Counting the bound states of a sum of exponentials

(a) A particle in three dimensions has H = −∇² + V with V = −12e^(−2r) + e^(−3r) (ħ²/2m = 1). How many levels E₀ < E₁ < … lie below the continuum among s states? Also enclose the highest of them.
(b) As in (a), with V = −12e^(−2r) + 4e^(−3r).

Bounds are rounded outwards (lower ones down, upper ones up). Gaps and percentages come from the rounded numbers as printed.

(a) All levels below are those among s states. On u = rψ, with u(0) = 0, H acts as −u″ + Vu. Put z = 1 − e^(−r) ∈ (0, 1), so that z′ = 1 − z and V = −11 + 21z − 9z² − z³. The continuum starts at 0, which is also the min–max value of any level that doesn't exist.

The Hulthén potential V₀ = −3/z has levels eₙ = −(3 + (n + 1)²)²/(2n + 2)² while (n + 1)² < 3, and a continuum from −3. Since
  z(V − V₀ − 3) = 3 − 14z + 21z² − 9z³ − z⁴ = (1 − z)[(z − 1/2)²(11 + z) + (1/4)(1 − z)] ≥ 0
min–max gives E₁ ≥ −3 + 3 = 0. So there is at most one level among s states.

Take u = (1 + 5z/6)φ with φ = z e^(−5r/6), so that u′/φ = 1/z − 1/6 − 85z/36. Averaging over the normalized φ², ⟨zⁿ⁺¹⟩/⟨zⁿ⟩ = 3(n + 3)/(3n + 14), so ⟨1/z²⟩ = 44/9, ⟨1/z⟩ = 11/6, ⟨z⟩ = 9/14, ⟨z²⟩ = 54/119, ⟨z³⟩ = 81/238, ⟨z⁴⟩ = 729/2737 and ⟨z⁵⟩ = 2187/10166. Then
  norm = ⟨1 + 5z/3 + 25z²/36⟩ = 1 + 15/14 + 75/238 = 284/119
  kinetic = ⟨1/z² − 1/(3z) − 169/36 + 85z/108 + 7225z²/1296⟩ = 44/9 − 11/18 − 169/36 + 85/168 + 425/168 = 55/21
  potential = ⟨−11 + 8z/3 + 661z²/36 − 17z³/12 − 95z⁴/12 − 25z⁵/36⟩ = −11 + 12/7 + 1983/238 − 27/56 − 23085/10948 − 6075/40664 = −11429/3094
and E₀ ≤ (55/21 − 11429/3094)/(284/119) = −9977/22152 < −0.450. That is below 0, so the count among s states is exactly one.

For real W(r), integrating ‖u′ + Wu‖² by parts gives H = A†A + U, with A = d/dr + W and U = V + W′ − W² (it is enough to treat u that vanish near r = 0). As A†A ≥ 0, E₀ ≥ inf U, and a number lies under U if the difference can be written with no negative term. With W = a/z + bz + kz², U = −(a² + a)/z² + a/z − 2ab + b − 11 + (−2ak − b + 2k + 21)z − (b² + 2k + 9)z² − (2bk + 1)z³ − k²z⁴, and inf U is largest near a = −0.869, b = 4.17 and k = −2.63. For W = −7/(8z) + 17z/4 − 11z²/4,
  W′ = 7/(8z²) − 7/(8z) + 17/4 − 39z/4 + 11z²/2 and W² = 49/(64z²) − 119/16 + 77z/16 + 289z²/16 − 187z³/8 + 121z⁴/16
  U = 7/(64z²) − 7/(8z) + 11/16 + 103z/16 − 345z²/16 + 179z³/8 − 121z⁴/16
  z²(U + 11/20) = 7/64 − 7z/8 + 99z²/80 + 103z³/16 − 345z⁴/16 + 179z⁵/8 − 121z⁶/16 = (z − 1/4)²[(z − 3/4)²[(1 − z)(5/16 + 121z/16) + 131/128] + 2(z − 345/512)² + 2923/655360] + (1761/327680 − 171z/40960) ≥ 0
so E₀ ≥ −11/20 = −0.55.

So −0.550 ≤ E₀ ≤ −0.450, a gap of 22% of its binding energy. Numerically (uncertified) E₀ ≈ −0.4567. On the same scale the lower bound misses it by 20%, and the upper by 1.5%.

(b) Put z = 1 − e^(−r) ∈ (0, 1), so that z′ = 1 − z and V = −8 + 12z − 4z³.

The Hulthén potential V₀ = −3/z has levels eₙ = −(3 + (n + 1)²)²/(2n + 2)² while (n + 1)² < 3, and a continuum from −3. Since
  z(V − V₀ − 3) = 3 − 11z + 12z² − 4z⁴ = (1 − z)[(z − 1/2)²(8 + 4z) + (1 − z)] ≥ 0
min–max gives E₁ ≥ −3 + 3 = 0. So there is at most one level among s states.

Take u = (1 + z)φ with φ = z e^(−3r/4), so that u′/φ = 1/z + 1/4 − 11z/4. Averaging over the normalized φ², ⟨zⁿ⁺¹⟩/⟨zⁿ⟩ = 2(n + 3)/(2n + 9), so ⟨1/z²⟩ = 35/8, ⟨1/z⟩ = 7/4, ⟨z⟩ = 2/3, ⟨z²⟩ = 16/33, ⟨z³⟩ = 160/429, ⟨z⁴⟩ = 128/429 and ⟨z⁵⟩ = 1792/7293. Then
  norm = ⟨1 + 2z + z²⟩ = 1 + 4/3 + 16/33 = 31/11
  kinetic = ⟨1/z² + 1/(2z) − 87/16 − 11z/8 + 121z²/16⟩ = 35/8 + 7/8 − 87/16 − 11/12 + 11/3 = 41/16
  potential = ⟨−8 − 4z + 16z² + 8z³ − 8z⁴ − 4z⁵⟩ = −8 − 8/3 + 256/33 + 1280/429 − 1024/429 − 7168/7293 = −24032/7293
and E₀ ≤ (41/16 − 24032/7293)/(31/11) < −0.2599. That is below 0, so the count among s states is exactly one.

With W = a/z + b, U = −(a² + a)/z² + (a − 2ab)/z − b² − 8 + 12z − 4z³, and inf U is largest near a = −1.00 and b = 1.76. For W = 5/3 − 1/z,
  W′ = 1/z² − 1/z and W² = 1/z² − 10/(3z) + 25/9
  U = 7/(3z) − 97/9 + 12z − 4z³
  z(U + 5/8) = 7/3 − 731z/72 + 12z² − 4z⁴ = (z − 1/2)²(1 − z)(8 + 4z) + (z − 83/144)² + 23/20736 ≥ 0
so E₀ ≥ −5/8 = −0.625.

So −0.6250 ≤ E₀ ≤ −0.2599, a gap of 137% of its binding energy. Numerically (uncertified) E₀ ≈ −0.26593. On the same scale the lower bound misses it by 135%, and the upper by 2.3%.